A renormalized lower bound for the spin-½ Ising chain with a field along z and a three-spin term

Each site n ∈ ℤ has a spin Sₙ of length ½ (ħ = 1), and

H = Σₙ [−SˣₙSˣₙ₊₁ − Sᶻₙ + 3 (SˣₙSᶻₙ₊₁Sˣₙ₊₂ + SʸₙSᶻₙ₊₁Sʸₙ₊₂)].

Bound the ground-state energy per site, e, by consistent marginals that a matrix-product tensor compresses.

Bounds are rounded outwards (lower ones down, upper ones up). Gaps come from the printed numbers.

Take the matrix-product state with A(↑) = [[9, 0], [0, 1]] and A(↓) = [[0, 5], [5, 0]]. On the entries 11, 12, 22 of a symmetric M, its transfer map M → ΣAMAᵀ is [[81, 0, 25], [0, 34, 0], [25, 0, 1]], with leading eigenvalue 41 + 5√89 ≈ 88.17. Contracting with the fixed point [[0.777, 0], [0, 0.223]] (shown rounded) on both sides gives ⟨SˣₙSˣₙ₊₁⟩ = 0.128136, ⟨Sᶻₙ⟩ = 0.349722 and ⟨SˣₙSᶻₙ₊₁Sˣₙ₊₂ + SʸₙSᶻₙ₊₁Sʸₙ₊₂⟩ = −0.033375, so e ≤ −0.5779. Bond dimension χ = 48 gives e ≤ −0.6556. The best product state found has −0.5242, which puts the correlation energy at about 0.1314. Gaps to −0.6556, in brackets below, are fractions of that.

Minimizing the energy over density matrices of a window whose left and right marginals agree gives e ≥ −0.814 on 3 sites (121%), −0.802 on 4 (111%), −0.718 on 5 (47%), −0.708 on 6 (40%), −0.677 on 7 (16%) and −0.669 on 8 (10%), the last in 9 s.

Beyond six sites, keep only ω = (1⊗W⊗1)ρ(1⊗W⊗1)ᵀ, of side 4χ², where W sends the inner spins to the product of their matrices: ↑↑ → [[81, 0], [0, 1]], ↑↓ → [[0, 45], [5, 0]], ↓↑ → [[0, 5], [45, 0]], ↓↓ → [[25, 0], [0, 25]], and so on. If R and L multiply in one more spin's matrix on the right and on the left, the next length's ω′ ⪰ 0 has tr_right ω′ = (1⊗R)ω(1⊗R)ᵀ and tr_left ω′ = (L⊗1)ω(L⊗1)ᵀ. The state is also averaged over the rotation by π about z, which the six-site ρ must respect. The true state meets all these conditions whatever the tensor, so each entry below is a lower bound on e. A column ends when it stalls, closes the gap or grows costly.

sites | side of ρ | the tensor above | a χ = 3 tensor with energy −0.635 | a χ = 4 tensor with energy −0.6524
8 | 256 | −0.687 (24%), 0.1 s | −0.669 (10%), 0.3 s | −0.669 (10%), 2 s
12 | 4096 | −0.684 (22%), 0.2 s | −0.6621 (4.9%), 0.9 s | −0.6612 (4.3%), 8 s
16 | 65536 | −0.684 (22%), 0.2 s | −0.6605 (3.7%), 1 s | −0.6587 (2.4%), 14 s
24 | 2²⁴ | not run | −0.6603 (3.6%), 4 s | −0.6582 (2.0%), 32 s
32 | 2³² | not run | −0.6603 (3.6%), 5 s | not run

Compression leaves a gap of 0.0026 at best in this table, 5.2 times smaller than the 0.0134 of eight full sites. A random χ = 2 tensor gives −0.691 (27%) on 12 sites. Altogether −0.6582 ≤ e ≤ −0.6556. The lower bound comes from the table's entry for 24 sites and χ = 4, and the upper from the state with χ = 48, by separate certificates that are not printed.

uncertified mean | optimum on 24 sites, χ = 4 | a trial state of large χ
SˣₙSˣₙ₊₁ | 0.1017 | 0.1042
Sᶻₙ | 0.2369 | 0.2457
SˣₙSᶻₙ₊₁Sˣₙ₊₂ + SʸₙSᶻₙ₊₁Sʸₙ₊₂ | −0.1065 | −0.1019